A ring of 20 squares around 1/6 of a flux quantum

A · · · · ·
B C · · · ·
D E F · · ·
G H I · · J
K ○ L M N O
P Q R S T ·

A flux f = 1/6 threads the hole ○, and the lettered unit squares are field-free, with Neumann walls. Bound the lowest eigenvalue λ₁ of the continuum magnetic Laplacian.

Bounds, including those on the difference between two levels, are rounded outwards (lower ones down, upper ones up). Gaps and that difference come from the printed bounds.

For an upper bound, let ψ have constant modulus, and let its phase change only across the strips from the hole to the outside: K and Q of length 1; CEH of length 3; LMNO of length 4. They add like resistors, to Σ1/length = 31/12, so λ₁ ≤ (π/3)²/(20×31/12) ≤ 0.0213.

From below, split ψ into its means on the squares and a remainder, which costs at least π². That gives 1/λ₁ ≤ 1/a + 1/π², where a is the lowest level of the squares' graph Laplacian, with the phase π/3 on PQ. Less 0.00757, that matrix has these Gaussian pivots:

square | neighbours | diagonal | pivot
A | B | 0.99243 | 0.992
B | A C D | 2.99243 | 1.985
C | B E | 1.99243 | 1.489
D | B E G | 2.99243 | 2.318
E | C D F H | 3.99243 | 2.548
F | E I | 1.99243 | 1.600
G | D H K | 2.99243 | 2.398
H | E G I | 2.99243 | 1.818
I | F H L | 2.99243 | 1.399
J | O | 0.99243 | 0.992
K | G P | 1.99243 | 1.275
L | I M R | 2.99243 | 2.197
M | L N S | 2.99243 | 2.537
N | M O T | 2.99243 | 2.598
O | J N | 1.99243 | 0.600
P | K Q | 1.99243 | 1.173
Q | P R | 1.99243 | 1.140
R | L Q S | 2.99243 | 1.425
S | M R T | 2.99243 | 1.386
T | N S | 1.99243 | 0.00013

All 20 are positive, so a > 0.00757 and λ₁ ≥ 0.00756. On Crouzeix–Raviart triangles of diameter h:

h | edges | Liu's bound | linear Ritz | gap/Ritz | time
1 | 135 | 0.0083 | 0.0110 | 25% | 20 ms
1/2 | 510 | 0.0090 | 0.0101 | 11% | 30 ms
1/4 | 1980 | 0.00933 | 0.00975 | 4.3% | 60 ms
1/8 | 7800 | 0.00945 | 0.00962 | 1.8% | 0.3 s

Given Liu's bound on a higher level, Lehmann–Goerisch with quartic elements encloses two.

f | graph bound | given | λ₁ | λ₂ | strips' bound
1/16 | 0.00108 | λ₃ ≥ 0.375 | 0.001378 to 0.001379 | 0.1421 to 0.1422 | 3π²/9920 ≤ 0.00299
1/8 | 0.00430 | λ₃ ≥ 0.375 | 0.005440 to 0.005441 | 0.1396 to 0.1397 | 3π²/2480 ≤ 0.0120
1/6 | 0.00756 | λ₃ ≥ 0.374 | 0.009531 to 0.009532 | 0.1370 to 0.1371 | π²/465 ≤ 0.0213
1/4 | 0.0163 | λ₃ ≥ 0.372 | 0.02050 to 0.02051 | 0.1295 to 0.1297 | 3π²/620 ≤ 0.0478
3/8 | 0.0328 | λ₃ ≥ 0.369 | 0.04059 to 0.04060 | 0.1145 to 0.1146 | 27π²/2480 ≤ 0.108
7/16 | 0.0402 | λ₃ ≥ 0.368 | 0.04907 to 0.04908 | 0.1075 to 0.1076 | 147π²/9920 ≤ 0.147
1/2 | 0.0434 | λ₃ ≥ 0.367 | 0.05263 to 0.05264 | 0.1045 to 0.1046 | 3π²/155 ≤ 0.192

At f = 1/2 they avoid crossing by 0.0518 to 0.0520, and the lower quartic state has these probabilities, in percent and uncertified:

 6.1    ·    ·    ·    ·    ·
 5.5  5.5    ·    ·    ·    ·
 4.5  4.8  5.1    ·    ·    ·
 2.7  4.0  4.9    ·    · 10.0
 0.6    ○  4.6  6.2  7.9  9.4
 0.1  1.1  3.7  5.9  7.4    ·